A spin-3 Bose gas with collision energies 1, 0, 4, 1: bounds for all particle numbers

N bosons of spin f = 3 share one spatial mode, so each has 7 states. With n_F the number of pairs of total spin F = 0, 2, 4, 6,
H = n₀ + 4 n₄ + n₆.
Bound the ground-state energy E_N for every N, and the energy per pair e = lim 2E_N/N².

Bounds are rounded outwards (lower ones down, upper ones up). Gaps and percentages come from the printed numbers.

The energy per pair is linear in the fractions x_F of pairs with each F, and any condensate bounds it from above. In one Zeeman state the x_F are squared Clebsch–Gordan coefficients, and the energies are about 1 for |3⟩, 2.364 for |2⟩, 1.494 for |1⟩ and 1.511 for |0⟩. The lowest has x = (0, 0, 0, 1). Among all superpositions of two Zeeman states, the following have the two lowest interior minima. The state √p |3⟩ + √(1 − p) |−3⟩ has p² + (1 − p)² + (349/231) p(1 − p), which is 811/924 ≤ 0.878 at p = 1/2. The state √p |1⟩ + √(1 − p) |−1⟩ has (115/77) p² + (115/77) (1 − p)² + (127/77) p(1 − p), which is 51/44 ≤ 1.160 at p = 1/2. A search over all 7 amplitudes finds nothing below the best of these, so e ≤ 0.878, with x ≈ (0.143, 0.298, 0.058, 0.501).

For k = 1, …, 6, the rank-k multipole's square, N + 2 Σ R_k(F) n_F with the 6j symbol R_k(F) = 7{3 3 F; 3 3 k}, isn't negative. So G_k = Σ R_k(F) x_F ≥ −1/(N − 1), which tends to 0. Minimizing over the x_F under such conditions bounds e from below. Start from e ≥ 0 at x₂ = 1, and each time impose the violated one that gains most.
1. G₁ = (−12 x₀ − 9 x₂ − 2 x₄ + 9 x₆)/12 is −0.75 there. Imposing G₁ ≥ 0 gives e ≥ 0.500, at x₂ = 1/2 and x₆ = 1/2. In its place, G₄ (which was −0.50) would give 0.333.
2. G₄ = (198 x₀ − 99 x₂ + 97 x₄ + 9 x₆)/198 is −5/22 there. Imposing G₄ ≥ 0 gives e ≥ 0.666, at x₀ = 1/7, x₂ = 1/3 and x₆ = 11/21.
All 6 now hold. As Σ x_F = 1,
x₀ + 4 x₄ + x₆ = 2/3 + (2/5) G₁ + (11/15) G₄ + (821/270) x₄,
so for every N, (2/3) N(N − 1) − (17/15) N ≤ 2E_N ≤ (811/924) N(N − 1).

Unrounded, the best condensate has G₁ = 0, G₂ ≈ 0.42, G₃ = 0, G₄ ≈ 0.045, G₅ = 0, G₆ ≈ 0.27. With its energy rounded up to 0.878, the excess of 0.212 over 0.666 comes from the certificate's terms (multiplier times value in the unrounded state), led by (821/270)·0.0584 for x₄ (84%) and (11/15)·0.0455 for G₄ (16%).

Any q of the bosons have at least the q-particle ground energy, so that energy per pair also bounds e. It can be taken for the plain H, or after subtracting the best multiples of the G_k.
q | levels | e ≥, plain | e ≥, with G_k | gap | time
2 | 4 | 0.000 | 0.666 | 23% | <1 ms
3 | 8 | 0.570 | 0.719 | 18% | 60 ms
4 | 18 | 0.632 | 0.748 | 14% | 0.1 s
6 | 58 | 0.697 | 0.782 | 11% | 0.2 s
8 | 151 | 0.744 | 0.810 | 7.5% | 0.3 s
12 | 676 | 0.789 | 0.830 | 5.3% | 2 s
Gaps are shares of 25/14 − 0.878, the gain over the mean pair energy. So 0.830 ≤ e ≤ 0.878, with the lower bound from the row q = 12, whose own certificate isn't printed. With the energy capped at that upper bound, the linear program proves that the optimal condensate has 0.022 ≤ x₀ and a spin per boson, √(12 G₁), of at most 2.52.

At finite N, the bounds on E_N are:
N | ≥ (same certificate) | ≥ (linear program at this N) | ≤ (diagonalization) | ≤ (condensate)
8 | 14.1 | 14.1 | 20.9 | 24.6
9 | 18.9 | 18.9 | 27.8 | 31.6
12 | 37.2 | 37.2 | 52.1 | 58.0
16 | 70.9 | 70.9 | 97.4 | 105.4
24 | 170.4 | 170.4 | 230.2 | 242.3